A bulk donor with spin–orbit coupling along one axis, in a Zeeman field

In effective atomic units, H = ½p² + 0.4σ_yp_z − 0.2σ_z − 1/r, with Pauli matrices σ. Enclose E, the lowest level with L_z = m = 1 and odd parity under z → −z combined with σ_z, in the 3D continuum.

Bounds, including intermediate ones, are rounded outwards (lower ones down, upper ones up). Gaps and percentages come from the printed numbers.

Without the attraction, H₀ has the lowest band ½p² − √((0.4p_z)² + 0.2²). At its minimum the spin lies along the field, and the energy is E₀ = −0.2.

Absorbing the coupling into a matrix gauge field costs at most 0.16/2, so the diamagnetic inequality at m = 1 gives E ≥ −0.125 − 0.08 − 0.2 = −0.405. Giving 0.295p² to the attraction puts its lowest level in this sector, n = 2, at −0.125/0.59. Then the band of H₀ − 0.295p² starts at −0.4²/0.82 − 0.41·0.2²/0.32 ≥ −0.24638. Together, E ≥ −0.45825. From above, the trial function r e^(−λr) with nℓ, spin = 2p, ↓ has ⟨H⟩ = 0.5λ² − 0.5λ + 0.2, and λ = 0.5 gives E ≤ 0.075.

To prove E ≥ ε, show that H − ε has no negative eigenvalue. For a share t of the kinetic energy, write H − ε = [t(p² + λ²)/2 − 1/r] + W. The bracket is diagonal in the Sturmians, which are Coulomb functions with the common exponent λ and ⟨1/r⟩ = 1. Its entries are tλn − 1, with n = radial nodes + ℓ + 1, so only the first few are negative. If W ≥ 0, then W ≥ WP(PWP)⁻¹PW for any projector P (Aronszajn), and with P on a few Sturmians that leaves a finite matrix. For one function φ, with w = ⟨s, Wφ⟩ on each Sturmian s, the determinant changes sign, so that one negative eigenvalue is lifted, if ⟨φ, Wφ⟩ + Σw²/(tλn − 1) < 0. Sturmians left out of a table have w = 0.

Take t = 0.51, λ = 0.7 and ε = −0.35. Then the band of H₀ − 0.255p² starts at −0.4²/0.98 − 0.49·0.2²/0.32 ≥ −0.22452. That is at least ε + tλ²/2 = −0.22505, so W ≥ 0. For the single Sturmian φ with nℓ, spin = 2p, ↓,
  Wφ = [0.686/r + 0.105 + 0.4σ_yp_z − 0.2σ_z]φ.
The table has each operator's element between s and φ at λ = 1. By scaling, w is their sum with the weights 0.105/0.7 = 0.15, 0.4 and −0.2/0.7 ≈ −0.28571, plus 0.686 for s = φ.
s (nℓ, spin) | overlap | σ_yp_z | σ_z | w | tλn − 1 | w²/(tλn − 1)
2p, ↓ | 2 | 0 | −2 | 1.557 | −0.286 | −8.476
3p, ↓ | −1 | 0 | 1 | −0.4357 | 0.071 | 2.674
3d, ↑ | 0 | 1 | 0 | 0.4000 | 0.071 | 2.254
The last column and ⟨φ, Wφ⟩ = 1.557 add up to −2.0 < 0. That lifts the bracket's only negative entry, so E ≥ −0.35.

Now P takes all Sturmians with n ≤ N. The upper bound is Rayleigh–Ritz's in the same shells, with its own λ, and both are checked in interval arithmetic.
N | functions | λ | t | lower | upper | gap/binding | seconds, given λ
2 | 1 | 0.7 | 0.51 | −0.350 | 0.08 | 5.0 | 0.009
3 | 3 | 0.65 | 0.48 | −0.321 | −0.268 | 0.62 | 0.009
4 | 6 | 0.55 | 0.47 | −0.2898 | −0.2815 | 0.097 | 0.009
6 | 15 | 0.55 | 0.46 | −0.28557 | −0.28529 | 0.0033 | 0.01
8 | 28 | 0.55 | 0.46 | −0.2854693 | −0.2854618 | 8.8e-5 | 0.01
11 | 55 | 0.55 | 0.46 | −0.285466863 | −0.285466834 | 3.4e-7 | 0.01
The binding energy obeys 0.085466834 ≤ E₀ − E ≤ 0.085466863, and relative gaps use its lower end. The earlier lower bounds fall short of the best upper one by 140% (diamagnetic inequality), 202% (shared kinetic energy) and 76% (one-function projection).

Perturbation theory from −1/8 adds 0.2 at first order, and −0.08 (ℓ = 2) at second order. Its total, −0.005, is above the best upper bound by 328% of the binding energy.

Keeping only the lowest angular momenta, at N = 8 and the same λ, with t searched afresh:
max ℓ | its weight in ψ at N = 11 (uncertified) | lower | upper
1 | 0.0469 | −0.352 | 0.08
2 | 0.8546 | −0.322 | −0.268
3 | 0.0451 | −0.2896 | −0.2815
4 | 0.0495 | −0.2875 | −0.28459
5 | 0.0024 | −0.285561 | −0.28530

The best Ritz function's moments (uncertified), with the first trial's in brackets, are ⟨1/r⟩ ≈ 0.164 (0.250), ⟨r⟩ ≈ 7.22 (5.00), ⟨σ_yp_z⟩ ≈ −0.207 (0) and ⟨σ_z⟩ ≈ 0.811 (−1.00).

Varying the Zeeman field:
Zeeman field | E₀ | binding at least | at most
0 | −0.08 | 0.124999 | 0.125001
0.1 | −0.11125 | 0.107594 | 0.107595
0.2 | −0.2 | 0.085466 | 0.085467
0.4 | −0.4 | 0.067860 | 0.067862
0.8 | −0.8 | 0.060969 | 0.060970

The sector's lowest level of H + gσ_z is concave in g, and its slope is the mean ⟨σ_z⟩. So the chords between lower bounds at ±g and E ≤ −0.285466834 enclose that mean.
g | lower at g | lower at −g | mean ≥ | ≤
0.06 | −0.241225404 | −0.336897561 | 0.73 | 0.86
0.006 | −0.280635383 | −0.290367584 | 0.805 | 0.817
0.0006 | −0.284980517 | −0.285953901 | 0.8105 | 0.8118